The vorticity at which a superconducting ring nucleates in a non-uniform field

The linearized Ginzburg–Landau operator H = (−i∇ − A)² acts on the continuum ring 2/3 < r < 1, with ∂ψ/∂r = 0 at r = 2/3 and ∂ψ/∂r = 0 at r = 1. The field is B = 8 + 8r², in the hole too, plus a line of 0.25 flux quanta at the centre, so A_φ = 0.25/r + 4r + 2r³. Which angular factor e^(imφ) has the lowest level E, and what is E?

Bounds are rounded outwards (lower ones down, upper ones up). Gaps come from the printed numbers.

The enclosed flux is Φ = 0.25 + 4r² + 2r⁴ quanta, and sector m has the potential (m − Φ)²/r². Since 785/324 ≤ Φ ≤ 6.25, any m < 2 or m > 7 has a higher potential everywhere than the nearer of those two, and can't be lowest. Put r = 2/3 + (1/3)x and call the radial function f(x). For f > 0 obeying the boundary conditions, a sector's lowest level lies within the range of Hf/f (Barta). When its numerator and denominator are expanded in x^j(1 − x)^(n − j), with n the larger degree, Hf/f is a weighted mean of the ratios of their coefficients. Numerical solutions suggest separating the sectors at 2.5.

m = 4: Hf = [−(419904 + 419904x + 104976x²)f″ − (209952 + 104976x)f′ + (261121 − 850304x + 348832x² + 493696x³ + 211216x⁴ + 56320x⁵ + 9472x⁶ + 1024x⁷ + 64x⁸)f]/(46656 + 46656x + 11664x²), with f′(1) = 0 and f′(0) = 0.
  f = 4 + x² − 2x³ + x⁴, f′ = 2x − 6x² + 4x³,
  Hf/f = (204676 + 377920x + 2496257x² − 3386850x³ + 1475809x⁴ − 828992x⁵ − 389456x⁶ + 131680x⁷ + 108304x⁸ + 38400x⁹ + 7488x¹⁰ + 896x¹¹ + 64x¹²)/(186624 + 186624x + 93312x² − 46656x³ − 34992x⁴ + 23328x⁵ + 11664x⁶).
The ratios are 204676/186624 ≈ 1.10, 2834032/2426112 ≈ 1.17, 20161993/14463360 ≈ 1.39, 87390040/52208064 ≈ 1.67, 246997144/126915984 ≈ 1.95, 475418712/218653344 ≈ 2.17, 638568486/273532464 ≈ 2.33, 602047512/250262784 ≈ 2.41, 392715864/166223664 ≈ 2.36, 170070840/78218784 ≈ 2.17, 44860473/24786000 ≈ 1.81, 5983632/4758912 ≈ 1.26, 236196/419904 ≈ 0.56, all below 2.5.

m = 2: Hf = [−(419904 + 419904x + 104976x²)f″ − (209952 + 104976x)f′ + (18769 + 227968x + 784288x² + 576640x³ + 221584x⁴ + 56320x⁵ + 9472x⁶ + 1024x⁷ + 64x⁸)f]/(46656 + 46656x + 11664x²).
  f = 5 − 3x² + 2x³, f′ = −6x + 6x²,
  Hf/f = (2613269 − 119872x − 1173715x² + 347266x³ − 789008x⁴ + 120256x⁵ + 535888x⁶ + 279328x⁷ + 84544x⁸ + 15872x⁹ + 1856x¹⁰ + 128x¹¹)/(233280 + 233280x − 81648x² − 46656x³ + 58320x⁴ + 23328x⁵).
The ratios are 2613269/233280 ≈ 11.20, 28626087/2799360 ≈ 10.23, 141357360/15081552 ≈ 9.37, 415578976/48207312 ≈ 8.62, 807729510/101721744 ≈ 7.94, 1087885746/149030928 ≈ 7.30, 1033369596/155026224 ≈ 6.67, 690773508/114808752 ≈ 6.02, 319010157/59521392 ≈ 5.36, 98344287/20656944 ≈ 4.76, 19044396/4339008 ≈ 4.39, 1915812/419904 ≈ 4.56, all above 2.5.

m = 3: Hf = [−(419904 + 419904x + 104976x²)f″ − (209952 + 104976x)f′ + (34969 − 311168x + 566560x² + 535168x³ + 216400x⁴ + 56320x⁵ + 9472x⁶ + 1024x⁷ + 64x⁸)f]/(46656 + 46656x + 11664x²).
  f = 12 − 2x² + x⁴, f′ = −4x + 4x³,
  Hf/f = (2099244 − 1214592x + 2529742x² + 1165696x³ − 180967x⁴ − 705664x⁵ + 247424x⁶ + 434816x⁷ + 198224x⁸ + 54272x⁹ + 9344x¹⁰ + 1024x¹¹ + 64x¹²)/(559872 + 559872x + 46656x² − 93312x³ + 23328x⁴ + 46656x⁵ + 11664x⁶).
The ratios are 2099244/559872 ≈ 3.75, 23976336/7278336 ≈ 3.29, 127719334/43156800 ≈ 2.96, 421494236/154338048 ≈ 2.73, 962866787/370798560 ≈ 2.60, 1605166584/630649152 ≈ 2.55, 1997964936/778933584 ≈ 2.57, 1862798688/704435616 ≈ 2.64, 1285151670/463375728 ≈ 2.77, 638224920/216483840 ≈ 2.95, 217085994/68292720 ≈ 3.18, 45865764/13087008 ≈ 3.50, 4638627/1154736 ≈ 4.02, all above 2.5.

m = 5: Hf = [−(419904 + 419904x + 104976x²)f″ − (209952 + 104976x)f′ + (697225 − 1389440x + 131104x² + 452224x³ + 206032x⁴ + 56320x⁵ + 9472x⁶ + 1024x⁷ + 64x⁸)f]/(46656 + 46656x + 11664x²).
  f = 8 + 5x² − 6x³ + 2x⁴, f′ = 10x − 18x² + 8x³,
  Hf/f = (1378760 − 2297536x + 11253421x² − 13601366x³ + 8675634x⁴ − 853824x⁵ − 1345200x⁶ − 41952x⁷ + 122016x⁸ + 60928x⁹ + 13120x¹⁰ + 1664x¹¹ + 128x¹²)/(373248 + 373248x + 326592x² − 46656x³ − 128304x⁴ + 23328x⁵ + 23328x⁶).
The ratios are 1378760/373248 ≈ 3.69, 14247584/4852224 ≈ 2.94, 76978685/29066688 ≈ 2.65, 275895564/105862464 ≈ 2.61, 696060045/260492112 ≈ 2.67, 1263103632/455292576 ≈ 2.77, 1668812058/578581056 ≈ 2.88, 1612398312/537920352 ≈ 3.00, 1130890410/362820384 ≈ 3.12, 561306672/173070432 ≈ 3.24, 186706377/55427328 ≈ 3.37, 37240236/10707552 ≈ 3.48, 3365793/944784 ≈ 3.56, all above 2.5.

m = 6: Hf = [−(419904 + 419904x + 104976x²)f″ − (209952 + 104976x)f′ + (1343281 − 1928576x − 86624x² + 410752x³ + 200848x⁴ + 56320x⁵ + 9472x⁶ + 1024x⁷ + 64x⁸)f]/(46656 + 46656x + 11664x²).
  f = 3 + 3x² − 2x³, f′ = 6x − 6x²,
  Hf/f = (1510419 − 4526016x + 8808819x² − 5350466x³ + 4199824x⁴ + 1574464x⁵ − 190544x⁶ − 229664x⁷ − 84032x⁸ − 15872x⁹ − 1856x¹⁰ − 128x¹¹)/(139968 + 139968x + 174960x² + 46656x³ − 58320x⁴ − 23328x⁵).
The ratios are 1510419/139968 ≈ 10.79, 12088593/1679616 ≈ 7.20, 46621704/9272880 ≈ 5.03, 119477320/31014576 ≈ 3.85, 233829930/69599088 ≈ 3.36, 368451198/109629936 ≈ 3.36, 464995188/123230160 ≈ 3.77, 452781900/98502480 ≈ 4.60, 321986907/54692496 ≈ 5.89, 154968633/20027088 ≈ 7.74, 44518572/4339008 ≈ 10.26, 5694948/419904 ≈ 13.56, all above 2.5.

m = 7: Hf = [−(419904 + 419904x + 104976x²)f″ − (209952 + 104976x)f′ + (2199289 − 2467712x − 304352x² + 369280x³ + 195664x⁴ + 56320x⁵ + 9472x⁶ + 1024x⁷ + 64x⁸)f]/(46656 + 46656x + 11664x²).
  f = 3 + 6x² − 4x³, f′ = 12x − 12x²,
  Hf/f = (1559019 − 4883712x + 22360374x² − 18716452x³ + 8631728x⁴ + 3602048x⁵ − 274720x⁶ − 441664x⁷ − 168256x⁸ − 31744x⁹ − 3712x¹⁰ − 256x¹¹)/(139968 + 139968x + 314928x² + 93312x³ − 116640x⁴ − 46656x⁵).
The ratios are 1559019/139968 ≈ 11.14, 12265497/1679616 ≈ 7.30, 59269299/9412848 ≈ 6.30, 219998009/32320944 ≈ 6.81, 592304406/74952864 ≈ 7.90, 1112922162/122262048 ≈ 9.10, 1461461022/142114176 ≈ 10.28, 1350478170/117013248 ≈ 11.54, 870812127/66554784 ≈ 13.08, 376255125/24797664 ≈ 15.17, 98145999/5423760 ≈ 18.10, 11632653/524880 ≈ 22.16, all above 2.5.

So the ground state has m = 4. Polynomials fitted to flatten Hf/f about the numerical energies, checked exactly, for it and for m = 3, which lies about 1.31 higher:
degree | E ≥ | E ≤ | m = 3 level ≥ | ≤ | E's gap/splitting | seconds
3 | −0.1 | 5.5 | 1.9 | 5.6 | 4.3 | 0.01
4 | 1.56 | 1.92 | 2.95 | 3.15 | 0.27 | 0.01
6 | 1.722 | 1.737 | 3.035 | 3.049 | 0.011 | 0.01
8 | 1.72915 | 1.72966 | 3.041756 | 3.041813 | 3.9e-4 | 0.02
11 | 1.7293993 | 1.7294018 | 3.04178378 | 3.04178450 | 1.9e-6 | 0.05

The candidate sectors' lowest levels are about 7.174 (m = 2), 3.042 (m = 3), 1.729 (m = 4), 3.113 (m = 5), 7.052 (m = 6) and 13.398 (m = 7). The commutator bound H ≥ B would claim 104/9, which is false here: it omits a boundary term.

The lowest sector as B is scaled, with the flux line fixed:
factor | m | lower | upper
0.3 | 1 | 0.3537 | 0.3538
0.55 | 2 | 0.6540 | 0.6541
0.85 | 3 | 1.4947 | 1.4948
1 | 4 | 1.7293 | 1.7295
1.1 | 4 | 2.2547 | 2.2548